A moment hierarchy for spins 2 on a ring of 12 with second-neighbour bonds

All 12 sites have spin s = 2. H = Σ J Sᵢ·Sⱼ over 24 bonds:
J = 2 on 1–2, 1–12, 2–3, 3–4, 4–5, 5–6, 6–7, 7–8, 8–9, 9–10, 10–11, 11–12
J = 1 on 1–3, 1–11, 2–4, 2–12, 3–5, 4–6, 5–7, 6–8, 7–9, 8–10, 9–11, 10–12
It has 2.4×10⁸ states and 24 site symmetries. Enclose its ground-state energy E₀.

Bounds are rounded outwards (lower ones down, upper ones up). Gaps and percentages come from the printed bounds.

Luttinger–Tisza. The matrix J has det(x − J) = (x + 3)²(x + 2)³(x − 1)²(x − 6)(x² − 2x − 11)². Its lowest eigenvalue is −3 (2-fold), so J + μ ⪰ 0 for μ = 3. Then H + ½Σ μSᵢ² is a sum of squares, and E₀ ≥ −½Σ μ s(s+1) = −½(12×3×6) ≥ −108.000. With s² instead, unentangled states have ⟨H⟩ ≥ −72.000.

Or split H into solvable pieces and their symmetry images, and add up the minima. S(A) sums the spins on the sites A:
  0.5 S(1,2,3)² ≥ 0 [12 images]
Pairs in several pieces get their full J: 2×1 = 2 on 1–2 (and pairs equivalent by symmetry). Subtract the squares' s(s+1) terms, 18×6 = 108. So E₀ ≥ −108.

Matrix-product states of spin 0 keeping 10, 30, 100 and 300 multiplets (8 s) certify E₀ ≤ −86.989, −88.270, −88.453 and −88.457. From below, minimize ⟨H⟩ over moments that obey ⟨O†O⟩ ≥ 0 for O in a growing span of operators, and two commutator conditions that any ground state meets. Quadratics are Sᵢ·Sⱼ, Sᵢ×Sⱼ and the symmetric traceless tensors SᵢᵃSⱼᵇ (also with i = j). Gaps are relative to the best trial energy, −88.457:
  the identity and the 12 spins, which is Luttinger–Tisza with the best μ (6 moments, <0.1 s): E₀ ≥ −108.000, gap 22%
  + quadratics on the 24 bonds (64 moments, 0.1 s): E₀ ≥ −91.689, gap 3.7%
  + quadratics on 48 pairs within distance 2 (121 moments, 0.2 s): E₀ ≥ −90.725, gap 2.6%
  + quadratics on all 66 pairs (126 moments, 0.2 s): E₀ ≥ −90.390, gap 2.2%
  + ⟨[H, Sᵢ·Sⱼ×Sₖ]⟩ = 0 (126 moments, 0.1 s): E₀ ≥ −90.318, gap 2.1%
  + ⟨[O†, [H, O]]⟩ ≥ 0 (126 moments, 0.6 s): E₀ ≥ −89.994, gap 1.7%
  + Sᵢ(Sⱼ·Sₖ) and Sᵢ·Sⱼ×Sₖ on connected sites (800 moments, 2 s): E₀ ≥ −88.942, gap 0.55%
So −7.4119 ≤ E₀/12 ≤ −7.3714. Entanglement gains at least −72 + 88.457 = 16.457, and the enclosure's width, 0.485, is 2.9% of that.

The quadratics gain 17.61 in reaching −90.390. That bound falls to −92.421 (12% of the gain lost) without Sᵢ·Sⱼ, falls to −103.471 (74% of the gain lost) without Sᵢ×Sⱼ and falls to −90.427 (under 1% of the gain lost) without the tensors.

Uncertified mean ⟨Sᵢ·Sⱼ⟩ in the last relaxation (trial state in brackets):
  distance 1: −2.83 (−2.79) on 12 pairs like 1–2, −1.75 (−1.79) on 12 pairs like 1–3
  distance 2: 3.19 (3.21) on 12 pairs like 1–4, −1.61 (−1.61) on 12 pairs like 1–5
  distance 3: −1.38 (−1.42) on 12 pairs like 1–6, 2.77 (2.80) on 6 pairs like 1–7
The pieces' gap of 22% arises as the trial state's unrounded correlations give 0.5 S(1,2,3)² ≈ 1.6 against 0.

With ⟨H⟩ at most the trial energy, quadratics and commutators certify that in any ground state ⟨Sᵢ·Sⱼ⟩, averaged over the 12 pairs like 1–3, is in [−2.32, −0.26], out of [−6, 4]. Likewise S(S+1) ≤ 4.5, so the total spin is at most 1.